Ground state of 4 logarithmic charges on the interval (−2, 3) beside 3 fixed charges

4 classical unit charges move on the interval (−2, 3), with the pair energy −ln|x − x′|. Each also has the energy U(x) = −(1/2) ln|x + 2| − 2 ln|x| − (1/2) ln|x − 3|, from a charge 1/2 fixed at −2, a charge 2 fixed at 0 and a charge 1/2 fixed at 3. Find the lowest energy E₀, and how many charges lie on each side of 0.

Bounds, including the cost of any other n, are rounded outwards (lower ones down, upper ones up). Gaps come from the printed bounds.

With the order fixed, and the number n of charges left of 0, every term is convex, so the energy lies above its tangent plane and a stationary point is that sector's minimum. Following Stieltjes, let y = Π(x − x_i). The force on x_i from the other mobile charges is y″/(2y′), and must equal U′ = −(1/2)/(x + 2) − 2/x − (1/2)/(x − 3). So (x³ − x² − 6x)y″ + (6x² − 5x − 24)y′ vanishes at all 4 zeros of y, and is a multiple of y. The leading power fixes the factor as 36x + λ, with λ still free.

Moving 36xy to the left leaves a tridiagonal eigenvalue problem for λ:
1 ↦ −36x
x ↦ −30x² − 5x − 24
x² ↦ −22x³ − 12x² − 60x
x³ ↦ −12x⁴ − 21x³ − 108x²
x⁴ ↦ −32x⁴ − 168x³
The leading minors of λ minus this matrix, by the three-term recursion, are
λ
λ² + 5λ − 864
λ³ + 17λ² − 2604λ − 10368
λ⁴ + 38λ³ − 4623λ² − 76932λ + 1835136
λ⁵ + 70λ⁴ − 5423λ³ − 259140λ² + 4622976λ + 79626240

The last has 5 real roots. Each gives a y with a different n, as isolating its zeros in interval arithmetic shows, so every sector is covered. Σx and E use the unrounded zeros.
λ | Σx | zeros | n | E, at least
−93.787 | −5.149 | −1.919, −1.594, −1.094, −0.542 | 4 | −0.2857
−49.746 | −1.479 | −1.892, −1.462, −0.811, 2.687 | 3 | −7.6600
−11.68 | 1.693 | −1.848, −1.238, 1.979, 2.8 | 2 | −10.944799
23.787 | 4.649 | −1.755, 1.307, 2.247, 2.85 | 1 | −10.6331
61.426 | 7.785 | 0.837, 1.664, 2.404, 2.881 | 0 | −6.5744
Each sector attains its E, so −10.944799 ≤ E₀ ≤ −10.944798, with n = 2. Any other n costs at least 0.31 more. For n = 2, y ≈ x⁴ − 1.693x³ − 6.919x² + 6.170x + 12.68.

Cluster bounds, for comparison. Averaging over all subsets of m charges, E is 12/(m(m − 1)) times the mean energy of a subset in the weaker field tU, with t = (m − 1)/3. The same equation gives a subset's minimum. The last column is the gap per pair, relative to the unit coupling.
m | t | best positions | minimum | factor | lower bound | gap
2 | 1/3 | −1.741, 2.674 | −2.61478 | 6 | −15.689 | 79%
3 | 2/3 | −1.751, 1.7, 2.801 | −6.24255 | 2 | −12.486 | 26%